Two-photon Rabi model: sixth level of a sector

A doublet (σz = ±1, σ₊ = σ₋† = |↑⟩⟨↓|) couples to an untruncated oscillator a. In units of a's quantum,
H = a†a + 0.5σz + 0.2(a² + a†²)(σ₊ + σ₋).
Enclose the sixth-lowest eigenvalue E among the states that H connects to |0,↓⟩ (no quanta).

Bounds are rounded outwards (lower ones down, upper ones up). Gaps come from the printed numbers.

a²σ₊ annihilates |0,↓⟩, and a†²σ₊ and a†²σ₋ alternately generate |0,↓⟩, |2,↑⟩, |4,↓⟩, |6,↑⟩, |8,↓⟩, …. In this chain d(n) = ⟨n|H|n⟩ and β(n) = ⟨n−1|H|n⟩², counting sites from 0.
|4j,↓⟩: d(2j) = 4j − 0.5, β(2j) = 0.04(4j)(4j−1).
|4j+2,↑⟩: d(2j+1) = (4j+2) + 0.5 = 4j + 2.5, β(2j+1) = 0.04(4j+2)(4j+1).
Thus d = −0.5, 2.5, 3.5, 6.5, 7.5, 10.5, 11.5, 14.5, … and β = 0, 0.08, 0.48, 1.2, 2.24, 3.6, 5.28, 7.28, ….

For any weight q > 0, a link can lower the energy by at most qψ(n)² + (β/q)ψ(n−1)², by a completed square. So H ≥ diag R, with R(n) = d(n) − q(n) − β(n+1)/q(n+1) and q(0) = 0. For the tail, q(2j) = 0.25(4j) and q(2j+1) = 0.32(4j+2) give
R(2j) = 4j − 0.5 − 0.25(4j) − 0.125(4j+1) = 2.5j − 0.625,
R(2j+1) = 4j + 2.5 − 0.32(4j+2) − 0.16(4j+3) = 2.08j + 1.38.
Beyond site 12, R(n) ≥ R(13) = 13.86 ≥ x = 8.948, so there the pivots of H − x, eliminated inwards by p(n) = d(n) − x − β(n+1)/p(n+1), are at least q(n). From q(13) = 8.32, rounding down:
p(12): 14.552 − 26/8.32 → 11.427
p(11): 13.552 − 22.08/11.427 → 11.619
p(10): 10.552 − 18.48/11.619 → 8.961
p(9): 9.552 − 15.2/8.961 → 7.855
p(8): 6.552 − 12.24/7.855 → 4.993
p(7): 5.552 − 9.6/4.993 → 3.629
p(6): 2.552 − 7.28/3.629 → 0.545
p(5): 1.552 − 5.28/0.545 → −8.137
p(4): −1.448 + 3.6/8.137 → −1.006
p(3): −2.448 + 2.24/1.006 → −0.222
p(2): −5.448 + 1.2/0.222 → −0.043
p(1): −6.448 + 0.48/0.043 → 4.714
p(0): −9.448 − 0.08/4.714 → −9.465
With five negative pivots, Sylvester's law of inertia allows at most five levels below x, so E ≥ 8.948.

Cutting the chain after site 12 can only raise each level (Ritz). At x = 8.95, rounding up:
p(12): 14.55 → 14.55
p(11): 13.55 − 22.08/14.55 → 12.033
p(10): 10.55 − 18.48/12.033 → 9.015
p(9): 9.55 − 15.2/9.015 → 7.864
p(8): 6.55 − 12.24/7.864 → 4.994
p(7): 5.55 − 9.6/4.994 → 3.628
p(6): 2.55 − 7.28/3.628 → 0.544
p(5): 1.55 − 5.28/0.544 → −8.155
p(4): −1.45 + 3.6/8.155 → −1.008
p(3): −2.45 + 2.24/1.008 → −0.227
p(2): −5.45 + 1.2/0.227 → −0.163
p(1): −6.45 + 0.48/0.163 → −3.505
p(0): −9.45 + 0.08/3.505 → −9.427
Six are negative, so E < 8.95.

Likewise, with more digits and enough sites to converge, for levels 1 to 7:
level | uncoupled | lower | upper
1 | −0.5 | −0.5276 | −0.5275
2 | 2.5 | 2.0949 | 2.0950
3 | 3.5 | 3.4877 | 3.4878
4 | 6.5 | 5.3859 | 5.3860
5 | 7.5 | 7.4815 | 7.4816
6 | 10.5 | 8.9488 | 8.9489
7 | 11.5 | 11.0066 | 11.0067
Levels 2 and 3 stay at least 1.39 apart.

Levels 5 to 7 have the mean spacing D ≈ 1.76. Each row is a separate certificate, whose pivots keep more digits than the worked ones.
last site kept | lower (pivots) | upper (chain cut there) | gap/D | time
5 | 6.87 (tail) | 11.52 | 2.6 | 5 ms
6 | 7.62 (tail) | 9.78 | 1.2 | 5 ms
8 | 8.90 | 9.03 | 0.074 | 3 ms
11 | 8.9481 | 8.9494 | 7.4e-4 | 4 ms
13 | 8.948855 | 8.948876 | 1.2e-5 | 5 ms
16 | 8.948868585 | 8.948868602 | 9.7e-9 | 6 ms
(tail): set by the least R further out.

The uncertified eigenvector's largest weights are 30% on |8,↓⟩, 29% on |12,↓⟩ and 16% on |14,↑⟩, with ⟨a†a⟩ ≈ 10.5 and ⟨σz⟩ ≈ −0.340.